Ground-state phase diagram of the Ising model on the hcp lattice

The infinite hcp lattice consists of the integer points (x, y, z) with x − y ≡ 0 mod 3 for even z and x − y ≡ 1 mod 3 for odd z, with metric R² = x² + xy + y² + 2z². Each site has a spin σ = ±1, and H = Σ J σᵢσⱼ, counting each pair once, with couplings labelled by symmetry class.

class | R² | example | pairs per site
1 | 3 | (0,0,0) to (1,1,0), Δz = 0 | 3
1′ | 3 | (0,0,0) to (1,0,1), Δz = ±1 | 3
4 | 9 | (0,0,0) to (2,1,1), Δz = ±1 | 6

Bound the ground-state energy per site, E₀, for all real J₁, J₁′ and J₄.

With spatial averages C = ⟨σᵢσⱼ⟩, the energy per site is E = 3J₁C₁ + 3J₁′C₁′ + 6J₄C₄. An inequality that holds in every state of a small cluster can be averaged over all the cluster's symmetry images. That makes it a linear constraint on these moments in any configuration, periodic or not. Below, a, b, c, … are the values on a cluster's sites, in order, and brackets give the classes of their pairs.

On the triangle a (0,0,0), b (1,1,0), c (0,−1,1) [ab in class 1; ac in 1′; bc in 4], ⟨(b+c−a)²⟩ = 3 − 2C₁ − 2C₁′ + 2C₄ ≥ 1, as the sum is odd, so L₁ = 1 − C₁ − C₁′ + C₄ ≥ 0.
On the sites of L₁, (a−b+c)² ≥ 1 gives L₂ = 1 − C₁ + C₁′ − C₄ ≥ 0.
On the equilateral triangle a (0,0,0), b (1,1,0), c (1,0,1) [ab in 1; ac, bc in 1′], (a+b−c)² ≥ 1 gives L₃ = 1 + C₁ − 2C₁′ ≥ 0.
On (0,0,0), (−1,2,0), (2,1,1) [ab in 1; ac, bc in 4], (a+b−c)² ≥ 1 gives L₄ = 1 + C₁ − 2C₄ ≥ 0.
On the sites of L₄, (a+b+c)² ≥ 1 gives L₅ = 1 + C₁ + 2C₄ ≥ 0.
On the sites of L₃, (a+b+c)² ≥ 1 gives L₆ = 1 + C₁ + 2C₁′ ≥ 0.
On (0,0,0), (1,1,0), (−1,2,0) [all pairs in class 1], (a+b+c)² ≥ 1 gives L₇ = 1 + 3C₁ ≥ 0.
On a (2,−1,0), b (0,0,0), c (3,0,0), d (1,1,0), e (−1,2,0), f (2,2,0), g (0,3,0), k (1,0,1), l (−1,1,1), m (2,1,1), o (0,2,1), p (1,3,1), add these lines, whose means follow the arrows:
  2(ac + be + fg) + ab + cf − (bd + de + df + dg + ko + mo) → 2C₁
  −(bk + bl + el + eo + fm + fp + go + gp) − 2(ak + cm + dk + dm) → −16C₁′
  2(ao + bm + co + em + fk + gk) + al + cp + ep + gl → 16C₄
Over 2¹² states the least sum is −14, so L₈ = 7 + C₁ − 8C₁′ + 8C₄ ≥ 0.
On the sites of L₈, add:
  2(ac + be + fg) + ab + cf − (bd + de + df + dg + ko + mo) → 2C₁
  2(ak + cm + dk + dm) + bk + bl + el + eo + fm + fp + go + gp → 16C₁′
  −(al + cp + ep + gl) − 2(ao + bm + co + em + fk + gk) → −16C₄
Over 2¹² states the least sum is −14, so L₉ = 7 + C₁ + 8C₁′ − 8C₄ ≥ 0.

These enclose a polytope with 12 vertices. As E is linear, its least value at a vertex bounds E₀ from below.

vertex | k with Lₖ = 0 | C₁ | C₁′ | C₄ | E
I | 1, 2, 3, 4 | 1 | 1 | 1 | 3J₁ + 3J₁′ + 6J₄
II | 1, 2, 5, 6 | 1 | −1 | −1 | 3J₁ − 3J₁′ − 6J₄
III | 3, 4, 7 | −1/3 | 1/3 | 1/3 | J₁′ + 2J₄ − J₁
IV | 5, 6, 7 | −1/3 | −1/3 | −1/3 | −J₁ − J₁′ − 2J₄
V | 1, 5, 8 | 1/9 | 1/3 | −5/9 | (J₁ + 3J₁′ − 10J₄)/3
VI | 2, 4, 9 | 1/9 | −1/3 | 5/9 | (J₁ − 3J₁′ + 10J₄)/3
VII | 3, 5, 7 | −1/3 | 1/3 | −1/3 | J₁′ − J₁ − 2J₄
VIII | 4, 6, 7 | −1/3 | −1/3 | 1/3 | 2J₄ − J₁ − J₁′
IX | 1, 3, 8 | 1/9 | 5/9 | −1/3 | (J₁ + 5J₁′ − 6J₄)/3
X | 2, 6, 9 | 1/9 | −5/9 | 1/3 | (J₁ − 5J₁′ + 6J₄)/3
XI | 3, 5, 8 | −1/7 | 3/7 | −3/7 | (9J₁′ − 3J₁ − 18J₄)/7
XII | 4, 6, 9 | −1/7 | −3/7 | 3/7 | (18J₄ − 3J₁ − 9J₁′)/7

Periodic structures realize these:
I: σ = +1 everywhere.
II: σ = −1 only where z ≡ 1 mod 2 (2-site cell).
III: σ = −1 only where x + y + z ≡ 0 mod 2 (4-site cell).
IV: σ = −1 only where x + y ≡ 0 mod 2 (4-site cell, B19 order).
V: σ = −1 only where x − y ≡ 0, 1, 3 mod 9 (6-site cell).
VI: σ = +1 only where x − y ≡ 0, 4 mod 9 (6-site cell).
VII: σ = −1 only where y ≡ 0, 1 mod 4 (8-site cell).
VIII: σ = −1 only where y + 2z ≡ 0, 1 mod 4 (8-site cell).
IX: σ = −1 only where x + y ≡ 0, 1, 2 mod 6 (12-site cell).
X: σ = −1 only where x + y + 3z ≡ 0, 1, 2 mod 6 (12-site cell).
XI: σ = −1 only where 2x − 4y + 7z ≡ 0, 1, 2, 3, 6, 11 mod 14 (14-site cell).
XII: σ = −1 only where 2x − 4y + 7z ≡ 0, 1, 3, 7, 8, 10, 13 mod 14 (14-site cell).

As all 12 are realized, the bound is always exact. A realized vertex is a ground state wherever no adjacent vertex (in brackets) is lower, for example:
VI: 2J₁ + 3J₁′ + 2J₄ ≥ 0 (I), J₁′ + 2J₄ ≤ 0 (X), 8J₁ + 3J₁′ + 8J₄ ≤ 0 (XII).
VII: J₄ ≥ 0 (III), J₁′ ≤ 0 (IV), 2J₁ + J₁′ ≥ 2J₄ (XI).
VIII: J₁′ ≥ 0 (III), J₄ ≤ 0 (IV), 2J₁ + 2J₄ ≥ J₁′ (XII).
IX: 2J₁ + J₁′ + 6J₄ ≥ 0 (I), J₁′ + 2J₄ ≤ 0 (V), 4J₁ + 2J₁′ + 3J₄ ≤ 0 (XI).
X: 2J₁ ≥ J₁′ + 6J₄ (II), J₁′ + 2J₄ ≥ 0 (VI), 2J₁′ + 3J₄ ≥ 4J₁ (XII).
XI: 8J₁ ≥ 3J₁′ + 8J₄ (V), 2J₄ ≥ 2J₁ + J₁′ (VII), 4J₁ + 2J₁′ + 3J₄ ≥ 0 (IX).
XII: 8J₁ + 3J₁′ + 8J₄ ≥ 0 (VI), J₁′ ≥ 2J₁ + 2J₄ (VIII), 4J₁ ≥ 2J₁′ + 3J₄ (X).

The last table starts from the box in which each moment has its own range, and admits the Lₖ by cluster size. It counts the region's vertices and those that a structure realizes. The searches whose results were kept took 0.9 s.

inequalities | vertices | realized | relative volume
none | 8 | 2 | 6.49
up to 3 sites | 8 | 6 | 1.002
up to 12 sites | 12 | 12 | 1.000